Lehmann's bounds on three ¹Σ⁺ levels of Li₂H⁵⁺ (line with spacings R and 2R, R = 1 bohr)

Two electrons move in the continuum around fixed nuclei: H, Li(1) and Li(2) lie on a line in that order, with spacings R and 2R, where R = 1. In atomic units Ĥ = h₁ + h₂ + 1/r₁₂, with h = −∇²/2 − 1/r_H − 3/r_Li(1) − 3/r_Li(2). Energies omit the nuclear repulsion, 3/1 + 9/2 + 3/3 = 8.5. The point group is C∞v, of whose rotations about the z axis only multiples of 45° are used to sort the states. In the sector ¹Σ⁺ (totally symmetric), the levels are E₀ ≤ E₁ ≤ …, with each multiplet counted once. Enclose the lowest few together.

Energy bounds are rounded outwards (lower ones and ρ down, upper ones up), and certified gaps are rounded up. Heights above E₀ and their percentages come from the printed bounds.

The states of h below −1.27 are counted by the eigenvalues above 1 of its Birman–Schwinger kernel. Expanding that in 1950 Sturmians, with a bound on the rest, shows that eigenvalue number 26 is at most 0.974, so there are only 25: 9×σ + 5×π + 2×δ + φ. Gaussian orbitals |i⟩ approximate those, and 4×σ + 2×π more allow for correlation. Bounds on their residuals prove h ≥ Σ eᵢ|i⟩⟨i| − 1.27(1 − P), where P projects on all 33. These are the main ones used below, with their radius about the centre of charge, their mean inverse distance from each kind of centre (which shows where they sit) and their e:

orbital | √⟨r²⟩ | ⟨1/r_H⟩ | ⟨1/r_Li(1)⟩ | ⟨1/r_Li(2)⟩ | e
1σ | 0.926 | 1.00 | 2.96 | 0.53 | −7.011
2σ | 1.36 | 0.36 | 0.57 | 2.95 | −6.342
3σ | 1.50 | 1.15 | 0.97 | 0.67 | −3.569
4σ | 1.8 | 0.83 | 1.05 | 0.59 | −3.063
5σ | 2.4 | 0.33 | 0.41 | 0.81 | −2.432

Without repulsion a configuration has its bare energy, the sum of its e. A state with an electron outside P is only known to lie above −7.011 − 1.27 = −8.281, a ceiling on every bound from these orbitals. Bazley's projection restores part of the repulsion: by Cauchy–Schwarz, 1/r₁₂ is at least the operator that is (Q r₁₂ Q)⁻¹ on a set Q of configurations and 0 elsewhere, so that replacement lowers every level.

Alone in Q, a configuration is lifted by 1/⟨r₁₂⟩, which is less than its true ⟨1/r₁₂⟩, while the others stay at their bare energies. The lowest few are:

sector | configuration | bare | ⟨r₁₂⟩ | bare + 1/⟨r₁₂⟩ | ⟨1/r₁₂⟩
¹Σ⁺ | (1σ)² | −7.011 − 7.011 = −14.022 | 0.7622 | −12.71 | 1.84
¹Σ⁺ | 1σ 2σ | −7.011 − 6.342 = −13.353 | 1.984 | −12.85 | 0.604
¹Σ⁺ | (2σ)² | −6.342 − 6.342 = −12.684 | 0.7849 | −11.41 | 1.82
¹Σ⁺ | 1σ 3σ | −7.011 − 3.569 = −10.580 | 1.282 | −9.80 | 1.03
¹Σ⁺ | 1σ 4σ | −7.011 − 3.063 = −10.074 | 1.606 | −9.45 | 0.935
¹Σ⁺ | 2σ 3σ | −6.342 − 3.569 = −9.911 | 2.128 | −9.44 | 0.684
¹Σ⁺ | 1σ 5σ | −7.011 − 2.432 = −9.443 | 2.830 | −9.09 | 0.414

That projection supplies a ρ ≤ Eₙ. Take the lowest n Ritz functions ψ of K correlated Gaussians, with upper bounds λ and residuals r = (Ĥ − λ)ψ. If their matrix of (Ĥ − x)(Ĥ − ρ) has k negative eigenvalues, then at least k levels lie between x and ρ, so Eₙ₋ₖ > x. That is Lehmann's bound. Even with half its kinetic energy, h is certified to stay above −13.1. So with T the electrons' kinetic energy and any s > 0, Ĥ + c ≥ (T + s)/2 for c = 26.2 + s/2. Dividing the product by Ĥ + c gives a weighted bound, in which (ρ + c)μ takes the place of ‖r‖² when x is near λ, for a certified μ ≥ 2⟨r|(T + s)⁻¹|r⟩. For comparison, "one by one" estimates the gap from applying that to single functions from the top down, each taking as its ρ the better of the result for the level above and Bazley's bound on it.

¹Σ⁺ has 13·14/2 (σ⊗σ) + 7·8/2 (π⊗π) + 2·3/2 (δ⊗δ) + 1·2/2 (φ⊗φ) = 123 configurations. With Q made from the lowest orbitals:

orbitals | size of Q | E₀ ≥ | E₁ ≥ | E₂ ≥ | E₃ ≥
1 | 1 | −13.353 | −12.710 | −12.684 | −10.580
2 | 3 | −12.921 | −12.574 | −11.339 | −10.580
3 | 6 | −12.911 | −12.567 | −11.321 | −10.074
5 | 7 | −12.910 | −12.564 | −11.321 | −10.074
8 | 13 | −12.907 | −12.504 | −11.302 | −9.784
12 | 25 | −12.904 | −12.501 | −11.269 | −9.778
18 | 47 | −12.901 | −12.486 | −11.265 | −9.748
25 | 64 | −12.901 | −12.483 | −11.260 | −9.748
29 | 91 | −12.896 | −12.453 | −11.207 | −9.706
33 | 123 | −12.888 | −12.376 | −11.134 | −9.703

Take n = 3, ρ = −9.703, s = 5 and c = 28.7. In brackets is each Ritz value's gap to its weighted lower bound, with both rounded outwards:

K | λ₀ | λ₁ | λ₂ | seconds
12 | −12.807 (0.829) | −12.132 (1.264) | −10.901 (2.232) | 0.8
24 | −12.851 (0.332) | −12.206 (0.389) | −10.979 (0.427) | 1.4
48 | −12.873 (0.050) | −12.228 (0.068) | −10.990 (0.117) | 2.9
96 | −12.8766 (0.0057) | −12.2322 (0.0071) | −10.993 (0.013) | 8.4
192 | −12.87695 (0.00044) | −12.23254 (0.00055) | −10.9940 (0.0014) | 28
384 | −12.876977 (0.000038) | −12.232564 (0.000078) | −10.99410 (0.00014) | 110

At K = 384, the certified gaps compare with the estimates from the matrix's diagonal alone:

level | ‖r‖²/(ρ − λ) | unweighted gap | μ(ρ + c)/(ρ − λ) | weighted gap | one by one
E₀ | 0.609/3.173977 ≈ 0.19 | 0.20 | 6.11×10⁻⁶·18.997/3.173977 ≈ 3.7×10⁻⁵ | 0.000038 | 0.00016
E₁ | 0.493/2.529564 ≈ 0.19 | 0.20 | 1.03×10⁻⁵·18.997/2.529564 ≈ 7.7×10⁻⁵ | 0.000078 | 0.00015
E₂ | 0.461/1.29110 ≈ 0.36 | 0.36 | 8.51×10⁻⁶·18.997/1.29110 ≈ 0.00013 | 0.00014 | 0.00013

level | leading configurations (uncertified) | best enclosure | height above E₀
E₀ | 1σ 2σ 85%, (1σ)² 13% | [−12.877015, −12.876977] | —
E₁ | (1σ)² 83%, 1σ 2σ 13% | [−12.232642, −12.232564] | [0.644335, 0.644451] (±0.0090%)
E₂ | (2σ)² 95% | [−10.99424, −10.99410] | [1.882737, 1.882915] (±0.0047%)